Frustrated array of π junctions on the kagome lattice: moment bootstrap

On the infinite kagome lattice (corner-sharing triangles), each site has a phase θ and an integer charge n = −i∂/∂θ. A site has 4 neighbours. With θ_ij = θ_i − θ_j,
H = ½ Σ n_i² + (1/3) Σ_⟨ij⟩ cos θ_ij.
Bound the ground-state energy per site, e.

Bounds and proved ranges are rounded outwards (lower ends down, upper ends up). Gaps come from the rounded bounds.

A first lower bound is an uncertainty relation. Let C + iS = −(1/3) Σ_j exp i(θ − θ_j) around a site, so that C² + S² ≤ 16/9. For A = n − i(1/2)S, A†A ≥ 0 reads n² ≥ ½C − ¼S². A site's energy is at least ½n² − ½C ≥ (1/8)C² − ¼C − 2/9, so e ≥ −25/72.

Trial states give the upper bounds −0.0121 from a mean-field product with |⟨exp iθ⟩| = 0.51; −0.0393 from a product of clusters of 3 sites.

The bootstrap works with the moments of a large periodic lattice's ground state, which stays a ground state when averaged over the space group, complex conjugation, the global phase and (θ, n) → (−θ, −n). Let 1 be a neighbour of site 0, with a prime for another such neighbour, and average over the choices. Products are Weyl-ordered. Then
e = ½⟨n²⟩ + (2/3)⟨cos(θ₀ − θ₁)⟩.
Minimizing this under constraints that the ground state obeys gives a lower bound. For any operators O, the matrix ⟨O†O′⟩ is positive (positivity), and ⟨[H, O]⟩ = 0 (stationarity). As no O can lower the energy, the matrix G(O, O′) = ½⟨O†[H, O′] + O′†[H, O]⟩ is positive too (stability). For example,
⟨[H, n₀ exp i(θ₀ − θ₁)]⟩ = 1/6 + ½⟨cos(θ₁ − θ₁′)⟩ − ⟨n₀n₁ cos(θ₀ − θ₁)⟩ + ⟨n₀² cos(θ₀ − θ₁)⟩ − (1/6)⟨cos(2θ₀ − 2θ₁)⟩ − ½⟨cos(2θ₀ − θ₁ − θ₁′)⟩ = 0
G(n, n) = −(2/3)⟨cos(θ₀ − θ₁)⟩
G(exp(iθ), exp(iθ)) = 1/2
G(n exp(iθ), n exp(iθ)) = 1/8 + (3/2)⟨n²⟩ − (2/3)⟨cos(θ₀ − θ₁)⟩
G(exp(iθ), n exp(iθ)) = 1/4 + ⟨n²⟩

The first rung is positivity for the operators 1, n₀, and n_j and exp ±iθ_0j for the 4 neighbours j of site 0. Later rungs add stationarity and stability, which grow with the moments in use, and these groups of operators (not counting any that the first rung has):
phases (27 operators): exp iθ within three steps
far (28 operators): n and exp iθ_ij on bonds with an end within one step
two-step (28 operators): exp iθ_ik for two-step paths ijk that contain site 0
doubles (44 operators): exp 2iθ_ij on bonds at site 0, and exp ±i(θ_ji + θ_jk) for paths ijk that contain site 0
kicks (26 operators): exp iθ_i times 1, n_i, n_j or exp iθ_ij on the same bonds
currents (16 operators): n_i exp ±iθ_ij there
Each dual certificate is checked in interval arithmetic. Its residual is controlled by a priori bounds from ⟨n²⟩ ≤ 1.4, which holds because e is at most the energy of n = 0.

Each row keeps the earlier constraints. Where there was a choice, the first column shows the gap that each candidate would leave, and the best was taken. Gaps to −0.0393 are relative to the best trial state's gain over the state n = 0, which is 0.0393.
gap if added | added | moments | largest matrix | e ≥ | gap | seconds (other candidates excluded)
– | first rung | 11 | 14 | −0.1489 | 279% | 0.01
phases 279%, far 263%, two-step 227%, doubles 191%, kicks 175%, currents 177%, stationarity 279%, stability 279% | kicks | 33 | 26 | −0.1082 | 175% | 0.02
phases 174%, far 171%, two-step 171%, doubles 164%, currents 175%, stationarity 173%, stability 175% | doubles | 128 | 58 | −0.1037 | 164% | 0.07
phases 162%, far 159%, two-step 151%, currents 144%, stationarity 162%, stability 164% | currents | 139 | 74 | −0.0960 | 144% | 0.1
phases 141%, far 137%, two-step 131%, stationarity 143%, stability 142% | two-step | 248 | 102 | −0.0906 | 131% | 0.2
phases 130%, far 129%, stationarity 130%, stability 130% | far | 333 | 126 | −0.0901 | 129% | 0.6
phases 129%, stationarity 128%, stability 128% | stationarity | 333 | 126 | −0.0897 | 128% | 0.5
phases 128%, stability 127% | stability | 630 | 126 | −0.0892 | 127% | 2
– | phases | 767 | 126 | −0.0890 | 126% | 2
The last rung has 77 stationarity equations. Its gap is 138% without currents, 134% without doubles, 131% without two-step, 128% without stationarity, 128% without stability, 128% without far, 127% without kicks and 127% without phases.

Some optimal moments of the first and last rungs follow. They are uncertified, and quantities at an optimum use their unrounded values. Extremizing a moment on the last rung, with the energy held below the best trial state's, proves a range for it. A dash marks a first-rung moment that isn't in e.
moment | first rung | last rung | proved range
⟨n²⟩ | 0.12 | 0.14 | 0.07 to 0.32
⟨cos(θ₀ − θ₁)⟩ | −0.31 | −0.24 | −0.30 to −0.12
⟨n₀n₁⟩ | – | −0.03 | −0.10 to 0.08
⟨cos(2θ₀ − 2θ₁)⟩ | – | −0.002 | −0.09 to 0.13
At the last optimum, G(exp(iθ), n exp(iθ))² ≤ G(exp(iθ), exp(iθ)) G(n exp(iθ), n exp(iθ)) reads 0.386² ≤ 0.500 × 0.487. In all, −0.0890 ≤ e ≤ −0.0393. Fitted to the last rung's moments, the operator A ≈ n₀ + 0.28i Σ_j sin θ_0j + 0.011i Σ_j sin 2θ_0j has ⟨A†A⟩ = 0.0036 before rounding, against 0.14 for its first term alone, so its square is a nearly tight constraint.

With kicks, doubles, currents, two-step and far added, at other Josephson couplings:
factor | e ≥ | trial state's e | ⟨n²⟩
1/4 | −0.0067 | −0.0031 | 0.0009 to 0.038
1/2 | −0.026 | −0.011 | 0.003 to 0.14
2 | −0.271 | −0.178 | 0.05 to 0.67
4 | −0.72 | −0.60 | 0.16 to 1.01